¹⁰Be in the p3/2–p1/2 shell model with pairing and quadrupole forces, spin 2

¹⁰Be is modelled as two protons and four neutrons outside an inert ⁴He core, in the finite basis of the orbits 0p3/2 and 0p1/2 at ε = 0 and 3 MeV. They interact only through isovector pairing of time-reversed states, with G = 1 MeV (so that a J = 0 pair in one orbit gains (j + ½)G), and the force −1.5 MeV·(r₁r₂/b²)² P₂(cos θ₁₂) between distinct nucleons, for oscillator orbitals of length b. Bound E, the lowest of the 17 levels with spin I = 2.

After allowing for any numerical error, bounds are rounded outwards (lower ones down, upper ones up). Gaps come from the printed numbers.

Diagonal elements of the interaction V, in MeV:
p3/2–p3/2, J = 0…3: −3.88, −0.38, 1.13, −0.38
p3/2–p1/2, J = 1, 2: −1.88, −0.38 (T = 0) and 1.88, 0.38 (T = 1)
p1/2–p1/2, J = 0, 1: −1.00, 0
Between J = 0 pairs in p3/2, p1/2, V ≈ [−3.88, −4.07; −4.07, −1.00].

Average over all determinants of protons (p3/2)², neutrons (p3/2)⁴. Pair counts times means of the unrounded V, isospin 0 then 1, are 5·(−0.3750) + 10·0.2917 for p3/2–p3/2. With Σε = 0, this centroid, taken without regard to spin, is 1.04.

H is the sum over 15 pairs of V + (ε₁ + ε₂)/5, whose lowest eigenvalues, with their (J, T), are at least −6.386 (0, 1), −3.370 (1, 0), −0.376 (3, 0) and −0.014 (2, 1). So E ≥ 15·(−6.386) ≥ −95.79. By Yang's bound one pair state holds at most 6·8/(2·12) = 2 pairs, so filling the multiplets gives E ≥ 6·(−6.386) + 6·(−3.370) + 3·(−0.376) ≥ −59.67.

Minimizing ⟨H⟩ over two-body density matrices that obey necessary conditions gives a lower bound. Coupled to good angular momentum, the matrix has 15 entries, with ⟨I²⟩ = 6 (which fixes the spin only on average) and ⟨T²⟩ ≥ 2. D, Q and G require ⟨O†O⟩ ≥ 0 for O = aa, a†a† and a†a, and T1 and T2 require ⟨O†O + OO†⟩ ≥ 0 for a†a†a† and a†a†a, in blocks labelled by the rank and isospin of O. Where a row's optimum clearly violates a block not yet imposed, one is named. The last row gives up isospin averaging, to fix exactly Z = 2 valence protons.
conditions | blocks, largest size | E ≥ | gap | violated eigenvalue | time
D | 6, 3 | −48.21 | 893% | G(1, 0): −1.9 | 20 ms
DQ | 12, 3 | −48.00 | 889% | G(1, 0): −1.6 | 20 ms
DG | 14, 4 | −10.42 | 131% | Q(1, 0): −0.069 | 20 ms
DQG | 20, 4 | −10.15 | 126% | T1(1/2, 1/2): −0.21 | 20 ms
+T1 | 27, 5 | −7.18 | 66% | T2(1/2, 1/2): −0.082 | 30 ms
+T2 | 36, 17 | −6.12 | 44% | – | 60 ms
+sharp Z | 40, 33 | −5.21 | 26% | – | 0.1 s
From above, diagonalization (29 states, 30 ms) gives −3.92. So −5.21 ≤ E ≤ −3.92 MeV, with the lower bound from the +sharp Z row, whose own certificate isn't printed. Gaps to that upper bound are shares of 4.96 MeV, the trial state's gain below the centroid.

In the trial state, the DQG certificate's squares make up its gap of 6.23 MeV (G 85%, Q 15%, D under 1%). Of its 8 G blocks, these matter most. Listed, from unrounded values, are the lowest eigenvalue at the DQ optimum, the MeV lost if the block is dropped, its squares' value in the trial state, and the main transitions in its leading square.
block | eigenvalue | loss | value | transitions
(1, 0) | −1.58 | 10 | 1.35 | 60% p1/2→p3/2, 25% p3/2→p1/2, 13% p1/2→p1/2
(2, 0) | −0.96 | 1.6 | 0.86 | 63% p1/2→p3/2, 37% p3/2→p1/2
(1, 1) | −0.59 | 0.44 | 2.47 | 42% p3/2→p3/2, 39% p1/2→p3/2, 16% p3/2→p1/2
(3, 0) | −0.44 | 0.094 | 0.60 | 100% p3/2→p3/2

The orbits' occupations (uncertified), and the number of pairs in the fullest J = 0 isotriplet:
optimum | p3/2 | p1/2 | pairs
DQ | 4.00 | 2.00 | 8.00
DQG | 4.55 | 1.45 | 2.47
+T1 | 4.93 | 1.07 | 2.38
+T2 | 5.03 | 0.97 | 2.10
diagonalization | 4.93 | 1.07 | 1.70

With ⟨H⟩ ≤ −3.92 added, the last rung proves that the lowest state has, on average, 4.10 to 5.49 nucleons in p3/2 and 0.51 to 1.90 in p1/2. So p3/2 holds at least 0.51 fewer than the 6 of simple filling.